Adsorbed layer on the centred rectangular lattice, with a hard core, V₇ and V₈

The infinite centred rectangular lattice consists of the integer points (x, y) with x + y even, with metric R² = x² + 2y². Each site has an occupation n = 0 or 1, and H = Σ V nᵢnⱼ, counting each pair once, with couplings labelled by symmetry class. No two particles may form a pair of class 1, 2, 3, 4, 5 or 6. The particles model adatoms on the long-bridge sites of a bcc(110) face, ignoring any lower symmetry of the substrate.

class | R² | example | pairs per site
1 | 3 | (0,0) to (1,1) | 2
2 | 4 | (0,0) to (2,0) | 1
3 | 8 | (0,0) to (0,2) | 1
4 | 11 | (0,0) to (3,1) | 2
5 | 12 | (0,0) to (2,2) | 2
6 | 16 | (0,0) to (4,0) | 1
7 | 19 | (0,0) to (1,3) | 2
8 | 24 | (0,0) to (4,2) | 2

Bound the least energy per site E₀ at each coverage θ from 0 to close packing, for (V₇, V₈) = (−2, 1), (2, −1), (20, 21), (12, 1) and (8, 5).

With spatial averages θ = ⟨n⟩ and P = ⟨nᵢnⱼ⟩, the energy per site is E = 2V₇P₇ + 2V₈P₈. An inequality that holds in every state of a small cluster can be averaged over all the cluster's symmetry images. That makes it a linear constraint on these moments in any configuration, periodic or not. Below, a, b, c, … are the values on a cluster's sites, in order, and brackets give the classes of their pairs. Coexisting domains of two structures attain the chord between their points (θ, E). Kanamori's method proves a chord to be E₀ by writing E minus the chord as a sum of nonnegative terms.

For (−2, 1), E = −4P₇ + 2P₈. A search of periodic cells suggests these structures, with moments (θ, P₇, P₈):
I: the empty lattice; (0, 0, 0); E = 0
II: particles only where 3x − y ≡ 0 mod 16 (8-site cell); (1/8, 1/16, 0); E = −1/4
III: particles only where x + 2y ≡ 0 mod 7 (7-site cell); (1/7, 1/14, 1/14); E = −1/7

On the triangle a (0,0), b (2,0), c (1,3) [ab excluded; ac, bc in class 7], the integer N = a+b−c has ⟨N⟩ = θ and ⟨N²⟩ = 3θ − 4P₇, so N(N−1) ≥ 0 gives L₁ = θ − 2P₇ ≥ 0.
Chord I–II is exact, as E + 2θ = 2L₁ + 2P₈ ≥ 0.
On the 8-site cluster a (−2,0), b (0,0), c (2,0), d (−1,1), e (1,1), f (−2,2), g (0,2), k (2,2) [ab, ac, ad, ae, af, ag, bc, bd, be, bf, bg, bk, cd, ce, cg, ck, de, df, dg, dk, ef, eg, ek, fg, fk, gk excluded; ak, cf in 8], N = a+b+c+d+e+f+g+k has ⟨N⟩ = 8θ and ⟨N²⟩ = 8θ + 4P₈, so (N−1)(N−2) ≥ 0 gives L₂ = 1 − 8θ + 2P₈ ≥ 0.
Chord II–III is exact, as E − (6θ − 1) = 2L₁ + L₂ ≥ 0.
On a (0,0), b (2,0), c (−1,1), d (1,1), e (3,1), f (0,2), g (2,2) [all pairs excluded], only one particle fits, so L₃ = 1 − 7θ ≥ 0.
Also 1/7 − θ = (1/7)L₃, so III is close-packed.

So at chemical potential μ the ground state has θ = 1/8 for −2 < μ < 6. A linear program at fixed θ also bounds E₀, starting from the range that the one-site moment leaves each term alone (Fréchet's inequalities). The table gives its bound at the θ of II and III as larger clusters are admitted, and the worst gap there, relative to |E| = 1/4 of II.

θ | 1/8 | 1/7 | gap
each term alone (Fréchet) | −1/2 | −4/7 | 171%
plus L on ≤ 3 sites | −1/4 | −2/7 | 57%
plus L on ≤ 7 sites | −1/4 | −2/7 | 57%
plus L on ≤ 8 sites | −1/4 | −1/7 | 0

For (2, −1), E = 4P₇ − 2P₈. The candidates are:
I: θ = 0, E = 0
IV: particles only where x + 2y ≡ 0 mod 8 (8-site cell); (1/8, 0, 1/8); E = −1/4
III: θ = 1/7, E = 1/7

On (0,−2), (4,0), (1,1) [bc excluded; ac in 7; ab in 8], (b+c−a)(b+c−a−1) ≥ 0 gives L₄ = θ − P₇ − P₈ ≥ 0.
Chord I–IV is exact, as E + 2θ = 2L₄ + 6P₇ ≥ 0.
On a (1,−1), b (0,0), c (2,0), d (−1,1), e (1,1), f (3,1), g (0,2), k (2,2) [ab, ac, ad, ae, af, bc, bd, be, bf, bg, bk, cd, ce, cf, cg, ck, de, df, dg, dk, ef, eg, ek, fg, fk, gk excluded; ag, ak in 7], N = a+b+c+d+e+f+g+k has ⟨N⟩ = 8θ and ⟨N²⟩ = 8θ + 4P₇, so (N−1)(N−2) ≥ 0 gives L₅ = 1 − 8θ + 2P₇ ≥ 0.
Chord IV–III is exact, as E − (22θ − 3) = 2L₄ + 3L₅ ≥ 0.
So θ = 1/8 for −2 < μ < 22.

For (20, 21), E = 40P₇ + 42P₈. The candidates are:
I: θ = 0, E = 0
V: particles only at (0,0), with periods (3,3), (3,−3) (9-site cell); (1/9, 0, 0); E = 0
II: θ = 1/8, E = 5/2
III: θ = 1/7, E = 41/7

Chord I–V is exact, as E = 40P₇ + 42P₈ ≥ 0.
On a (−1,−1), b (1,−1), c (3,−1), d (−2,0), e (0,0), f (2,0), g (−1,1), k (1,1), l (3,1), m (0,2), o (2,2), add these lines, whose means follow the arrows:
  c − (a + b + d + e + f + g + k + l + m + o) → −9θ
  am + bm + bo − co → 2P₇
  2do + al − cg → 2P₈
  ao − cm → 0, in a further class 9, with R² = 27
  dl − cd → 0, in a further class 9′, with R² = 27
Over 24 allowed states the least sum is −1, so L₆ = 1 − 9θ + 2P₇ + 2P₈ ≥ 0.
Chord V–II is exact, as E − (180θ − 20) = 20L₆ + 2P₈ ≥ 0.
Chord II–III is exact, as E − (188θ − 21) = L₁ + 21L₆ ≥ 0.
So θ = 1/9 for 0 < μ < 180 and θ = 1/8 for 180 < μ < 188.

For (12, 1), E = 24P₇ + 2P₈. The candidates are:
I: θ = 0, E = 0
V: θ = 1/9, E = 0
IV: θ = 1/8, E = 1/4
III: θ = 1/7, E = 13/7

Chord I–V is exact, as E = 24P₇ + 2P₈ ≥ 0.
On the sites of L₆, add:
  c − (a + b + d + e + f + g + k + l + m + o) → −9θ
  am + bm + bo → 3P₇
  al + do − cg → P₈
  ao − cm → 0, in class 9
  dl − cd → 0, in class 9′
Over 24 allowed states the least sum is −1, so L₇ = 1 − 9θ + 3P₇ + P₈ ≥ 0.
Chord V–IV is exact, as E − (18θ − 2) = 2L₇ + 18P₇ ≥ 0.
Chord IV–III is exact, as E − (90θ − 11) = 9L₅ + 2L₇ ≥ 0.
So θ = 1/9 for 0 < μ < 18 and θ = 1/8 for 18 < μ < 90.

For (8, 5), E = 16P₇ + 10P₈. The candidates are:
I: θ = 0, E = 0
V: θ = 1/9, E = 0
III: θ = 1/7, E = 13/7

Chord I–V is exact, as E = 16P₇ + 10P₈ ≥ 0.
Chord V–III is exact, as E − ((117/2)θ − 13/2) = (7/2)L₆ + 3L₇ ≥ 0.
So θ = 1/9 for 0 < μ < 117/2.

The searches whose results were kept took 0.2 s, with candidate clusters and inequalities already listed.